TM gap above band 4 of a square photonic crystal of round rods, with plane group p4mm

Light in the plane of an infinite crystal obeys −∇²E = (2πν)² εE, for the field perpendicular to the plane, where ν is 1 over the vacuum wavelength. The cell is spanned by perpendicular vectors of length 1. With centres in fractional coordinates, ε = 6 in discs of radius 0.12 centred at (0.2, 0.2), (0.2, 0.8), (0.8, 0.2) and (0.8, 0.8); and ε = 1 elsewhere. Bound max ν₄(k) and min ν₅(k) over the Brillouin zone.

Bounds, including that on |k|, are rounded outwards (lower ones down, upper ones up). So are the percentages that bound gap/midgap, which come from the printed bounds on ν.

Wave vectors are listed in the reciprocal basis, so exp(2πi G·r) is periodic for integers G = (h, j), and |G|² = h² + j². The discs fill f = 4×π×0.12² ≈ 0.1810 of the cell. So ε has mean 1.905 and Fourier coefficients 5 × f F S, where F = 2J₁(x)/x at x = 2π|G| × radius, and S is the mean of exp(−2πi G·r) over the centres. These are the first few, with each entry calculated from unrounded values:

G | G² | x | F | S | coefficient
(1, 0) | 1 | 0.75 | 0.931 | 0.309 | 0.260
(1, 1) | 2 | 1.07 | 0.864 | 0.095 | 0.075
(2, 0) | 4 | 1.51 | 0.741 | −0.809 | −0.543
(2, 1) | 5 | 1.69 | 0.684 | −0.25 | −0.155
(2, 2) | 8 | 2.13 | 0.530 | 0.655 | 0.314
(3, 0) | 9 | 2.26 | 0.483 | −0.809 | −0.354
(3, 1) | 10 | 2.38 | 0.439 | −0.25 | −0.099

Write [g] for a function's matrix in the kept plane waves. Ritz's method, with [ε], gives upper bounds. By Cauchy–Schwarz, multiplication by a positive g is at least the operator that is [1/g]⁻¹ on those waves and 0 on the rest. Apply that to g = c − ε, with a constant c > 6. The omitted waves then decouple and see ε = c. So replacing [ε] by c − [1/g]⁻¹ gives lower bounds, so long as each omitted wave has |k + G|² ≥ cν².

Symmetry and time reversal leave 1/8 of the zone, a triangle with corners Γ = (0, 0), X = (1/2, 0) and M = (1/2, 1/2). There |k| ≤ 0.7072, so c = (least omitted |G| − 0.7072)²/1.07², rounded down, serves up to ν = 1.07. Where a coarse search puts the edges:

waves | next G² | c | ν₄ at Γ | ν₅ at Γ | time
13 | 5 | 2.04 | ≤ 0.779, no lower bound | ≤ 0.849, no lower bound | 4 ms
45 | 16 | 9.47 | [0.699, 0.733] | [0.781, 0.833] | 12 ms
137 | 45 | 31.4 | [0.7244, 0.7286] | [0.8218, 0.8256] | 46 ms
349 | 113 | 86 | [0.72726, 0.72812] | [0.82444, 0.82519] | 0.4 s

With 349 waves, the symmetry points and corners have:

k | vacuum ν² | ν₄ | ν₅
Γ | 0, 1 (×4) | [0.727, 0.729] | [0.824, 0.826]
X | 1/4 (×2), 5/4 (×4) | [0.683, 0.684] | [0.923, 0.925]
M | 1/2 (×4), 5/2 (×8) | [0.546, 0.548] | [1.000, 1.002]

The quadratic form is convex in k. So on a triangle, the top Ritz value in the centre's four lowest states is greatest at a corner, and bounds ν₄ from above. Five triangles give ν₄ ≤ 0.7344:

corners | its ν there
Γ, (1/8, 0), (1/8, 1/8) | 0.7329, 0.7246, 0.7215
(1/8, 0), (1/4, 0), (1/8, 1/8) | 0.7248, 0.7128, 0.7210
(1/8, 1/8), (1/4, 0), (1/4, 1/4) | 0.7196, 0.7197, 0.6879
(1/4, 0), X, (1/4, 1/4) | 0.7179, 0.6967, 0.6935
(1/4, 1/4), X, M | 0.6848, 0.7344, 0.5678

For ν₅, take the lower-bound form, replace it by its tangent in k at the centre, and add a large penalty, of rank four, on its own four lowest states there. The least eigenvalue is then at most ν₅², and concave in k, so it's least at a corner. Five triangles give ν₅ ≥ 0.8150:

corners | its ν there
Γ, (1/8, 0), (1/8, 1/8) | 0.8150, 0.8343, 0.8446
(1/8, 0), (1/4, 0), (1/8, 1/8) | 0.8346, 0.8586, 0.8446
(1/8, 1/8), (1/4, 0), (1/4, 1/4) | 0.8484, 0.8438, 0.9044
(1/4, 0), X, (1/4, 1/4) | 0.8529, 0.9047, 0.8894
(1/4, 1/4), X, M | 0.9035, 0.8671, 0.9691

Now bisect the worst cell repeatedly, each half keeping its parent's bound if that is better.

triangles | max ν₄ ≤ | min ν₅ ≥ | gap/midgap ≥ | time
1 + 1 | 0.8012 | 0.7266 | not proved | 0.1 s
5 + 5 | 0.7344 | 0.8150 | 10.4% | 0.7 s
20 + 20 | 0.7282 | 0.8244 | 12.3% | 3.1 s

So 0.7282 < ν < 0.8244 has no TM mode. Conversely ν₄ ≥ 0.72726 at Γ and ν₅ ≤ 0.82519 there too, which encloses both edges and limits the ratio to 12.7%. Before rounding, the cutoff's uncertainty in those two levels makes up nearly all of the enclosures' combined width. Those two Ritz states hold 91% and 36% of their electric energy where ε = 6.

TE modes fill this gap: band 4 runs from below 0.632 at M to above 0.948 at X.

With 145 waves and other sizes:

radius | max ν₄ | min ν₅
0.105 | [0.765, 0.774] | [0.858, 0.863]
0.115 | [0.735, 0.743] | [0.833, 0.839]
0.125 | [0.710, 0.716] | [0.805, 0.812]
0.135 | [0.689, 0.694] | [0.775, 0.783]

Raising ε anywhere lowers every frequency, so 0.774 < ν < 0.775 stays free of TM modes even if each radius errs independently by up to 0.015.